A two-dimensional exciton with Rashba coupling in both bands

In effective atomic units, H = ½p² + 1.5(σ_xp_y − σ_yp_x) − 0.2(τ_xp_y − τ_yp_x) − 1/r describes the relative motion at zero total momentum, with Pauli matrices σ and τ for the two carriers and no exchange. Enclose E, the lowest level with J_z = L_z + (σ_z + τ_z)/2 = 1, in the 2D continuum.

Bounds are rounded outwards (lower ones down, upper ones up), and each ε up to which W ≥ 0 is proved is rounded down. Gaps and percentages come from the printed numbers.

Without the attraction, H₀ has the lowest band ½p² − √((1.7p_y)² + (1.7p_x)²). Its minimum is at |p| = 1.7, where the energy is E₀ = −1.7²/2 = −1.445.

Absorbing the coupling into a matrix gauge field costs at most (2.89 + 2.89)/2, so the diamagnetic inequality gives E ≥ −2 − 2.89 = −4.89. Giving 0.27p² to the attraction puts its lowest level in this sector, n = 1/2, at −2/0.54. Then the band of H₀ − 0.27p² starts at −1.7²/0.92 = −289/92. Together, E ≥ −6.846. From above, the trial function e^(−λr) with n, m, spin = 1/2, 0, ↑↑ has ⟨H⟩ = 0.5λ² − 2λ, and λ = 2 gives E ≤ −2.

To prove E ≥ ε, show that H − ε has no negative eigenvalue. For a share t of the kinetic energy, write H − ε = [t(p² + λ²)/2 − 1/r] + W. The bracket is diagonal in the Sturmians, which are Coulomb functions with the common exponent λ and ⟨1/r⟩ = 1. Its entries are tλn − 1, with n = radial nodes + |m| + ½, so only the first few are negative. If W ≥ 0, then W ≥ WP(PWP)⁻¹PW for any projector P (Aronszajn), and with P on a few Sturmians that leaves a finite matrix. For one function φ, with w = ⟨s, Wφ⟩ on each Sturmian s, the determinant changes sign, so that one negative eigenvalue is lifted, if ⟨φ, Wφ⟩ + Σw²/(tλn − 1) < 0. Sturmians left out of a table have w = 0.

Take t = 0.43, λ = 3 and ε = −4.54. Then the band of H₀ − 0.215p² starts at −1.7²/1.14 = −289/114. That is at least ε + tλ²/2 = −2.605, so W ≥ 0. For the single Sturmian φ with n, m, spin = 1/2, 0, ↑↑,
  Wφ = [0.855/r + 0.04 + 1.5(σ_xp_y − σ_yp_x) − 0.2(τ_xp_y − τ_yp_x)]φ.
The table has each operator's element between s and φ at λ = 1. By scaling, w is their sum with the weights 0.04/3 ≈ 0.0133333, 1.5 and −0.2, plus 0.855 for s = φ.
s (n, m, spin) | overlap | σ_xp_y − σ_yp_x | τ_xp_y − τ_yp_x | w | tλn − 1 | w²/(tλn − 1)
1/2, 0, ↑↑ | 1/2 | 0 | 0 | 0.86167 | −0.355 | −2.0915
3/2, 0, ↑↑ | −1/2 | 0 | 0 | −0.0066667 | 0.935 | 4.75e-5
3/2, 1, ↑↓ | 0 | 0 | √2/2 | −0.14142 | 0.935 | 0.021390
3/2, 1, ↓↑ | 0 | √2/2 | 0 | 1.0607 | 0.935 | 1.2033
The last column and ⟨φ, Wφ⟩ = 0.86167 add up to −0.0051 < 0. That lifts the bracket's only negative entry, so E ≥ −4.54.

A mixture φ = Σ c·s does better, at t = 0.37, λ = 3 and ε = −4.07. Then the band of H₀ − 0.185p² starts at −1.7²/1.26 = −289/126. That covers ε + tλ²/2 = −2.405. With ⟨X⟩ for ⟨s, Xφ⟩ at λ = 3,
  w = ⟨s, Wφ⟩ = 1.89·n·c − 0.43⟨1⟩ + 1.5⟨σ_xp_y − σ_yp_x⟩ − 0.2⟨τ_xp_y − τ_yp_x⟩.
s (n, m, spin) | c | ⟨1⟩ | ⟨σ_xp_y − σ_yp_x⟩ | ⟨τ_xp_y − τ_yp_x⟩ | w | tλn − 1 | w²/(tλn − 1)
1/2, 0, ↑↑ | 10 | 1.667 | −2.121 | 0 | 5.552 | −0.445 | −69.27
3/2, 0, ↑↑ | 0 | −1.6667 | 0 | 0 | 0.7167 | 0.665 | 0.7724
3/2, 1, ↑↓ | 0 | 0 | 0 | 7.071 | −1.414 | 0.665 | 3.007
3/2, 1, ↓↑ | −3 | −1.500 | 7.071 | 0 | 2.747 | 0.665 | 11.35
5/2, 0, ↑↑ | 0 | 0 | 2.121 | 0 | 3.182 | 1.775 | 5.704
5/2, 1, ↓↑ | 0 | 0.8660 | 0 | 0 | −0.3724 | 1.775 | 0.078
5/2, 2, ↓↓ | 0 | 0 | 0 | −5.196 | 1.039 | 1.775 | 0.6082
Here Σ cw = 47.28 and the last column sums to −47.75. Their total is negative, so E ≥ −4.07.

Now P takes all Sturmians with n ≤ N. The upper bound is Rayleigh–Ritz's in the same shells, with its own λ, and both are checked in interval arithmetic.
N | functions | λ | t | lower | upper | gap/binding | seconds, given λ
1/2 | 1 | 3 | 0.43 | −4.54 | −2.0 | 1.0 | 0.008
3/2 | 4 | 2.8 | 0.4 | −4.013 | −3.74 | 0.11 | 0.007
5/2 | 8 | 2.8 | 0.395 | −3.940 | −3.904 | 0.014 | 0.009
9/2 | 16 | 2.8 | 0.393 | −3.92889 | −3.92828 | 2.5e-4 | 0.01
13/2 | 24 | 2.8 | 0.393 | −3.9287108 | −3.9287008 | 4.0e-6 | 0.01
19/2 | 36 | 2.8 | 0.39 | −3.928707947 | −3.928707924 | 9.3e-9 | 0.009
The binding energy obeys 2.483707924 ≤ E₀ − E ≤ 2.483707947, and relative gaps use its lower end. The earlier lower bounds fall short of the best upper one by 39% (diamagnetic inequality), 117% (shared kinetic energy), 25% (one-function projection) and 5.7% (mixture).

Perturbation theory from −2 adds −2.29 (|m| = 1) at second order. Its total, −4.290, is below the best lower bound by 15% of the binding energy.

At N = 9/2 and λ = 2.8, a small t leaves more Sturmians with tλn < 1, and a large t makes W ≥ 0 fail sooner:
t | 1/(tλ) | W ≥ 0 is proved up to ε = | lower
0.04 | 8.93 | −1.663 | none found
0.1 | 3.57 | −1.998 | −3.9362
0.2 | 1.79 | −2.591 | −3.9302
0.393 | 0.909 | −3.922 | −3.92889
0.69 | 0.518 | −7.367 | −7.37

The best Ritz function's moments (uncertified), with the first trial's in brackets, are ⟨1/r⟩ ≈ 4.34 (4.00), ⟨r⟩ ≈ 0.446 (0.500), ⟨σ_xp_y − σ_yp_x⟩ ≈ −2.22 (0), ⟨τ_xp_y − τ_yp_x⟩ ≈ 0.953 (0), ⟨σ_z⟩ ≈ 0.426 (1.00) and ⟨σ·τ⟩ ≈ 0.102 (1.00). The weights of abs(m) = 0, 1 and 2 are 0.6905, 0.2932 and 0.0163.

Other levels, bounded the same way:
sector | level | lower | upper | level − E ≥ | ≤
J_z = 0, even mirror parity | 1 | −3.4187 | −3.4185 | 0.5100 | 0.5103
J_z = 0, odd mirror parity | 1 | −4.2839 | −4.2838 | −0.3552 | −0.3550
J_z = 2 | 1 | −2.1498 | −2.1497 | 1.7789 | 1.7791

The sector's lowest level of H + g(σ_xp_y − σ_yp_x) is concave in g, and its slope is the mean ⟨σ_xp_y − σ_yp_x⟩. So the chords between lower bounds at ±g and E ≤ −3.928707924 enclose that mean.
g | lower at g | lower at −g | mean ≥ | ≤
0.4 | −4.899081527 | −3.126614774 | −2.43 | −2.00
0.04 | −4.018375675 | −3.840714301 | −2.242 | −2.199
0.005 | −3.939825109 | −3.917616941 | −2.2235 | −2.2181